Casimir bounds for spins 1/2 on a 2×8 grid

All 16 sites have spin s = 1/2. H = Σ J Sᵢ·Sⱼ over 22 bonds:
J = 4 on 1–2, 2–3, 3–4, 4–12, 5–6, 5–13, 6–7, 7–8, 9–10, 10–11, 11–12, 13–14, 14–15, 15–16
J = 3 on 1–9, 2–10, 3–11, 4–5, 6–14, 7–15, 8–16, 12–13
Bound E₀, the lowest of its 65,536 energies, by splitting H into solvable pieces.

Bounds are rounded outwards (lower ones down, upper ones up). Gaps, the slack and its shares come from the printed numbers.

If H is a sum of pieces, E₀ is at least the sum of their lowest eigenvalues. S(A) sums the spins on the sites A, so S(A)² = Σ s(s+1) + 2Σ Sᵢ·Sⱼ. Two such spins of sizes a and b, coupled to c (written a ⊗ b → c), have S(A)·S(B) = [c(c+1) − a(a+1) − b(b+1)]/2. Images are under the 4 symmetries generated by (1 8)(2 7)(3 6)(4 5)(9 16)(10 15)(11 14)(12 13) and (1 9)(2 10)(3 11)(4 12)(5 13)(6 14)(7 15)(8 16).

Minimizing each bond, E₀ ≥ −14×4×(1/2)×(1/2 + 1) − 8×3×(1/2)×(1/2 + 1) = −60. That would need S₂·S(1,3,10) = −3×0.75 = −2.25, below its minimum −1.25.

A star is a site with some of its neighbours. A linear program shares the couplings among stars:
  1.5 S₂·S(1,3,10) ≥ −1.5×(1/2)×(3/2 + 1) = −1.875; likewise S₇·S(6,8,15), S₁₀·S(2,9,11) and S₁₅·S(7,14,16)
  1.5 S₃·S(2,4,11) ≥ −1.5×(1/2)×(3/2 + 1) = −1.875; likewise S₆·S(5,7,14), S₁₁·S(3,10,12) and S₁₄·S(6,13,15)
  1.5 S₄·S(3,5,12) ≥ −1.5×(1/2)×(3/2 + 1) = −1.875; likewise S₅·S(4,6,13), S₁₂·S(4,11,13) and S₁₃·S(5,12,14)
  1.5 S₁·S(2,9) ≥ −1.5×(1/2)×(1 + 1) = −1.5; likewise S₈·S(7,16), S₉·S(1,10) and S₁₆·S(8,15)
  S₂·S(1,3) ≥ −(1/2)×(1 + 1) = −1; likewise S₇·S(6,8), S₁₀·S(9,11) and S₁₅·S(14,16)
  0.5 S₄·S(3,12) ≥ −0.5×(1/2)×(1 + 1) = −0.5; likewise S₅·S(6,13), S₁₂·S(4,11) and S₁₃·S(5,14)
  0.5 S₃·S₄ ≥ −0.5×(1/2)×(1/2 + 1) = −0.375; likewise S₅·S₆, S₁₁·S₁₂ and S₁₃·S₁₄
Pairs in several pieces get their full J: 2×1.5 + 1 = 4 on 1–2, 2–3; 2×1.5 = 3 on 1–9, 2–10, 3–11, 4–5; 2×1.5 + 2×0.5 = 4 on 3–4, 4–12 (and pairs equivalent by symmetry). So E₀ ≥ −4×1.875 − 4×1.875 − 4×1.875 − 4×1.5 − 4×1 − 4×0.5 − 4×0.375 = −36. Bicliques such as S(1,10)·S(2,9) gain nothing.

Any state's mean energy bounds E₀ from above. A collinear state with 2, 4, 6, 8, 9, 11, 13, 15 down satisfies every bond and gives −14×1 − 8×0.75 = −20. In a coupled state Sᵢ acts as gᵢS(A) (projection theorem), with g = 1 at first. Joining A to B adds the energy K times the product S(A)·S(B), where K = Σ J gᵢgⱼ over the bonds between them:
  Align S(2,9) to 1: g = 1/2.
  Align S(3,12) to 1: g = 1/2.
  Align S(6,13) to 1: g = 1/2.
  Align S(7,16) to 1: g = 1/2.
  S(3,12) with S₄, 1 ⊗ 1/2 → 1/2: product (0.75 − 2 − 0.75)/2 = −1, K = 2×4×(1/2) = 4, energy −4; g scales by (2 − 1)/0.75 = 4/3 and −1/3.
  S(3,4,12) with S₁₀, 1/2 ⊗ 1/2 → 1: product (2 − 0.75 − 0.75)/2 = 0.25, K = 0, energy 0; g scales by 1/2 and 1/2.
  S(3,4,10,12) with S₁₁, 1 ⊗ 1/2 → 1/2: product (0.75 − 2 − 0.75)/2 = −1, K = 3×(1/3) + 4×(1/2) + 4×(1/3) = 13/3, energy −13/3; g scales by (2 − 1)/0.75 = 4/3 and −1/3.
  S(7,16) with S₈, 1 ⊗ 1/2 → 1/2: product (0.75 − 2 − 0.75)/2 = −1, K = 4×(1/2) + 3×(1/2) = 3.5, energy −3.5; g scales by (2 − 1)/0.75 = 4/3 and −1/3.
  S₅ with S(6,13), 1/2 ⊗ 1 → 1/2: product (0.75 − 0.75 − 2)/2 = −1, K = 2×4×(1/2) = 4, energy −4; g scales by (0.75 − 1)/0.75 = −1/3 and 4/3.
  S(2,9) with S(3,4,10,11,12), 1 ⊗ 1/2 → 1/2: product (0.75 − 2 − 0.75)/2 = −1, K = 4×(4/9)×(1/2) + 3×(1/2)×(2/3) + 4×(1/2)×(2/3) = 29/9, energy −29/9; g scales by (2 − 1)/0.75 = 4/3 and −1/3.
  S₁ with S(2,3,4,9,10,11,12), 1/2 ⊗ 1/2 → 0: product (0 − 0.75 − 0.75)/2 = −0.75, K = 4×(2/3) + 3×(2/3) = 14/3, energy −3.5.
  S(7,8,16) with S₁₄, 1/2 ⊗ 1/2 → 1: product (2 − 0.75 − 0.75)/2 = 0.25, K = 0, energy 0; g scales by 1/2 and 1/2.
  S(5,6,13) with S(7,8,14,16), 1/2 ⊗ 1 → 1/2: product (0.75 − 0.75 − 2)/2 = −1, K = 4×(1/3)×(2/3) + 3×(1/2)×(2/3) + 4×(1/2)×(2/3) = 29/9, energy −29/9; g scales by (0.75 − 1)/0.75 = −1/3 and 4/3.
  S(5,6,7,8,13,14,16) with S₁₅, 1/2 ⊗ 1/2 → 0: product (0 − 0.75 − 0.75)/2 = −0.75, K = 3×(4/9) + 4×(2/3) + 4×(4/9) = 52/9, energy −13/3.
So E₀ ≤ −2×4 − 2×13/3 − 2×3.5 − 2×29/9 = −271/9, with S = 0.

method | certified E₀ | relative gap to −32.407
22 bonds | ≥ −60.000 | 85%
+ 52 stars | ≥ −36.000 | 11%
+ 7 bicliques | ≥ −36.000 | 11%
+ mixtures of S(A)², S(B)², S(A)·S(B) on pairs, ≤ 6 connected sites, stars or bicliques (0.2 s) | ≥ −36.000 | 11%
SDP, ⟨O†O⟩ ≥ 0 for O linear in the spins (36 moments, <0.1 s) | ≥ −60.001 | 85%
SDP, O quadratic (1464 moments, 4 s) | ≥ −32.526 | 0.37%
collinear | ≤ −20.000 | 38%
coupled | ≤ −30.111 | 7.1%
matrix-product state (53 multiplets kept, S = 0, 0.9 s) | ≤ −32.407 | 0

Uncertified ⟨Sᵢ·Sⱼ⟩, averaged over images, in the matrix-product state (coupled state in brackets): −0.489 (−0.417) on 1–2, −0.464 (−0.500) on 1–9, −0.341 (−0.361) on 2–3, −0.348 (−0.333) on 2–10, −0.415 (−0.417) on 3–4, −0.400 (−0.333) on 3–11, −0.245 (0.000) on 4–5, −0.467 (−0.500) on 4–12. The last split's slack, −32.407 + 36 = 3.593, divides among its pieces by how far their means in that state (from unrounded correlations) exceed their minima:
piece | mean | minimum | share with images
1.5 S₄·S(3,5,12) | −1.692 | −1.875 | 20%
S₂·S(1,3) | −0.83 | −1 | 19%
0.5 S₃·S₄ | −0.208 | −0.375 | 19%
1.5 S₃·S(2,4,11) | −1.734 | −1.875 | 16%
1.5 S₂·S(1,3,10) | −1.767 | −1.875 | 12%
1.5 S₁·S(2,9) | −1.430 | −1.5 | 8%
0.5 S₄·S(3,12) | −0.441 | −0.5 | 7%
Rounding makes the shares total 101%.